An acceptor in a spherical valence band without spin–orbit coupling

The Luttinger parameters are γ₁ = 1 and γ₂ = γ₃ = 0.3. With spin-1 matrices J, in effective atomic units, H = 1.1p² − 0.9(p·J)² − 1/r. Enclose E, the second level with total angular momentum F = 2 and odd parity, in the 3D continuum.

Bounds are rounded outwards (lower ones down, upper ones up), and each ε up to which W ≥ 0 is proved is rounded down. Gaps and percentages come from the printed numbers.

The bands' inverse masses are 0.4 and 2.2. The kinetic energy is ½p·Gp for a 9×9 matrix G, whose symmetric choice has eigenvalues −0.5 (×3), 1.3 (×5) and 4. The momenta commute, so 0.9iε_abc J_c can be added to G_ab for free, which makes them 0.4 (×8) and 5.8.

The kinetic energy is at least 0.2p², and the sector's second Coulomb level has n = 3, so E ≥ −1/(2·0.4·3²) ≥ −0.1389.

To prove E ≥ ε, show that H − ε has at most one negative eigenvalue. For a share t of the kinetic energy, write H − ε = [t(p² + λ²)/2 − 1/r] + W. The bracket is diagonal in the Sturmians, which are Coulomb functions with the common exponent λ and ⟨1/r⟩ = 1. Its entries are tλn − 1, with n = radial nodes + ℓ + 1, so only the first few are negative. W is a sum of squares ‖Xψ‖². Projecting each Xψ on a few Sturmians can only lower it, and leaves a finite matrix (Bazley–Fox).

Take t = 0.39, λ = 0.75 and ε = −0.1097, so that W = ½p·(G − 0.39)p + 0.0000125. Drop the last term, which is positive. Let c₁ to c₈ be ψ's coefficients on (nℓ) = 2p, 3p, 4p, 4f, 5p, 5f, 6p, 6f. The bracket is nonnegative on all others, and on these it gives
  −0.415c₁² − 0.1225c₂² + 0.17c₃² + 0.17c₄² + 0.4625c₅² + 0.4625c₆² + 0.755c₇² + 0.755c₈².
Projected on n ≤ 5, the term in p·(G − t)p adds
  0.5378(c₁ + 0.4548c₂ − 0.1145c₃ + 1.697c₄ − 0.2023c₅ + 0.7501c₆ − 0.1071c₇ + 0.3182c₈)²
  + 0.6224(c₂ + 0.4437c₃ − 0.1170c₄ − 0.4449c₅ + 1.649c₆ − 0.2354c₇ + 0.6998c₈)²
  + 0.5761(c₃ − 0.2636c₄ + 0.005152c₅ − 0.002037c₆ − 0.5306c₇ + 1.577c₈)²
  + 0.03633(c₄ + 0.2785c₆ − 0.03539c₈)²
  + 0.006981(c₅ − 0.3954c₆ + (2√7/7)c₇ − 0.8388c₈)²
  + 0.03296(c₆ + (√2/3)c₈)²
  + 0.001875(c₇)²
  + 0.02504(c₈)².
The sum has the diagonal 0.123, 0.611, 0.876, 1.80, 0.615, 2.49, 0.964, 2.58. Eliminating c₈ down to c₁ gives the pivots 2.58, 0.821, 2.20, 0.496, 1.65, 0.354, 0.0083, −0.366. With only one negative pivot, E ≥ −0.1097.

Now every square is projected on n ≤ N + 1. The upper bound is Rayleigh–Ritz's on n ≤ N, with its own λ, and both are checked in interval arithmetic.
N | functions | λ | t | lower | upper | gap/binding | seconds, given λ
3 | 2 | 0.75 | 0.386 | −0.1091 | −0.049 | 0.58 | 0.1
4 | 4 | 0.7 | 0.398 | −0.1080 | −0.061 | 0.45 | 0.2
6 | 8 | 0.7 | 0.398 | −0.10493 | −0.1023 | 0.025 | 0.2
8 | 12 | 0.7 | 0.398 | −0.10451 | −0.10404 | 0.0045 | 0.2
11 | 18 | 0.7 | 0.398 | −0.104375 | −0.104305 | 6.7e-4 | 0.2
15 | 26 | 0.7 | 0.398 | −0.104343 | −0.1043289 | 1.4e-4 | 0.2
21 | 38 | 0.7 | 0.398 | −0.1043342 | −0.10433145 | 2.6e-5 | 0.2
29 | 54 | 0.7 | 0.398 | −0.10433224 | −0.104331654 | 5.6e-6 | 0.2
41 | 78 | 0.7 | 0.398 | −0.10433179 | −0.104331669 | 1.2e-6 | 0.3
57 | 110 | 0.7 | 0.39 | −0.104331697 | −0.104331671 | 2.5e-7 | 0.5
The binding energy obeys 0.104331671 ≤ −E ≤ 0.104331697, and relative gaps use its lower end. The earlier lower bounds fall short of the best upper one by 33% (heaviest mass) and 5.1% (the worked projection).

At N = 21 and λ = 0.7, a small t leaves more Sturmians with tλn < 1, and a large t makes W ≥ 0 fail sooner:
t | 1/(tλ) | W ≥ 0 is proved up to ε = | lower
0.04 | 35.7 | −0.0098 | none found
0.1 | 14.3 | −0.0245 | −0.104359
0.2 | 7.14 | −0.0490 | −0.104347
0.39 | 3.66 | −0.0956 | −0.1043346
0.398 | 3.59 | −0.0976 | −0.1043342

The best Ritz function's moments (uncertified) are ⟨1/r⟩ ≈ 0.209, ⟨r⟩ ≈ 6.69 and ⟨p²⟩ ≈ 0.493. The weights of ℓ = 1 and 3 are 0.7870 and 0.2130.

Other levels, bounded the same way:
sector | level | lower | upper | level − E ≥ | ≤
F = 1, even | 1 | −0.87089 | −0.87086 | −0.76656 | −0.76652
F = 3, even | 1 | −0.10045 | −0.10044 | 0.00388 | 0.00390
F = 2, odd | 1 | −0.21772 | −0.21770 | −0.11339 | −0.11336

Varying a factor on γ₂ and γ₃:
factor | binding at least | at most
0.3 | 0.05861 | 0.05862
0.6 | 0.06963 | 0.06964
0.9 | 0.09203 | 0.09204
1 | 0.10433 | 0.10434